A Delsarte–Yudin test of the harmonic frame {0, 1, 2, 4, 8} modulo 10 as a ground state of exp(−r²) on ℂP⁴

N = 10 pure states of a system with 5 levels act as classical particles. Unit vectors x and y have the distance r = √(1 − |⟨x,y⟩|²). The energy E sums exp(−r²) over all 45 pairs, and E₀ is its minimum. The candidate is the states with amplitudes ω^(ja)/√5, where ω = exp(2πi/10), a runs over 0, 1, 2, 4, 8, and j = 0, …, 9.

Bounds are rounded outwards (lower ones down, upper ones up). Unlike other decimals, differences from a bound (also as percentages) use its printed value.

Among the a, the differences 1, 2, …, 5 modulo 10 occur 2, 3, 2, 3, 0 times. So |Σ ω^(ja)|² = 4, 0, 4, 0, 9 for j = 1, …, 5, and dividing by 25 gives the squared overlaps.

With t = |⟨x,y⟩|², a pair has f(t) = exp(t − 1). The zonal polynomials of ℂP⁴ are P₁ = (5t − 1)/4, P₂ = (21t² − 12t + 1)/10, P₃ = (84t³ − 84t² + 21t − 1)/20, P₄ = (330t⁴ − 480t³ + 216t² − 32t + 1)/35, … Decimals are calculated from unrounded values, and then rounded.
t | partners n | f | P₁ | P₂ | P₃ | P₄
0 | 4 | 0.367879 | −1/4 | 1/10 | −1/20 | 1/35
4/25 | 4 | 0.431711 | −1/20 | −239/6250 | 8651/312500 | −3797/390625
9/25 | 1 | 0.527292 | 1/5 | −187/3125 | −1591/78125 | 48551/2734375
So E/N = ½ Σ n f = 1.86283. The candidate's structure factors S_k = 1 + Σ n P_k are S₁ = 0, S₂ = 742/625, S₃ = 13912/15625, S₄ = 597822/546875, so it's a 1-design. Any configuration's S_k are sums of squares, and for h = Σ c_k P_k,
2E/N = 10c₀ − h(1) + Σ n (f − h) + Σ_(k≥1) c_k S_k.
A bound needs h ≤ f and c₁, c₂, … ≥ 0.

Interpolating f at its own 0, 4/25, 4/25, 9/25, 9/25 gives Newton coefficients 0.367879, 0.398944, 0.204789, 0.0727938, 0.018902, and h = 0.455713 + 0.396773 P₁ + 0.123437 P₂ + 0.0208177 P₃ + 0.00200475 P₄. It proves E₀/N ≥ 1.7791, and misses the candidate by (c₂S₂ + c₃S₃ + c₄S₄)/2 ≈ 0.084.

With S₁ = 0 the 9 partners have the mean t = 1/9, so Jensen's inequality suggests a tangent there. At t = 1/9, f = 0.411112 and f′ = 0.411112, so the tangent is h = 0.447656 + 0.32889 P₁. The slack f − h = (t − 1/9)² f⁽²⁾(ξ)/2 is nonnegative, like every derivative of f. Hence E₀/N ≥ (10c₀ − h(1))/2 ≈ (10 × 0.447656 − 0.77655)/2, and
1.8500 ≤ E₀/N ≤ 1.8629.

These bounds differ by 0.0129, which is 6.9% of the 0.188 saved over random positions. Of the slack, 38.2% comes from t = 0, 7.8% from t = 4/25 and 54.0% from t = 9/25. The candidate is not a ground state: numerical descent reaches a verified E/N ≤ 1.8501, which is below the candidate's E/N by 0.0127, or 98% of the gap. So 1.8500 ≤ E₀/N ≤ 1.8501.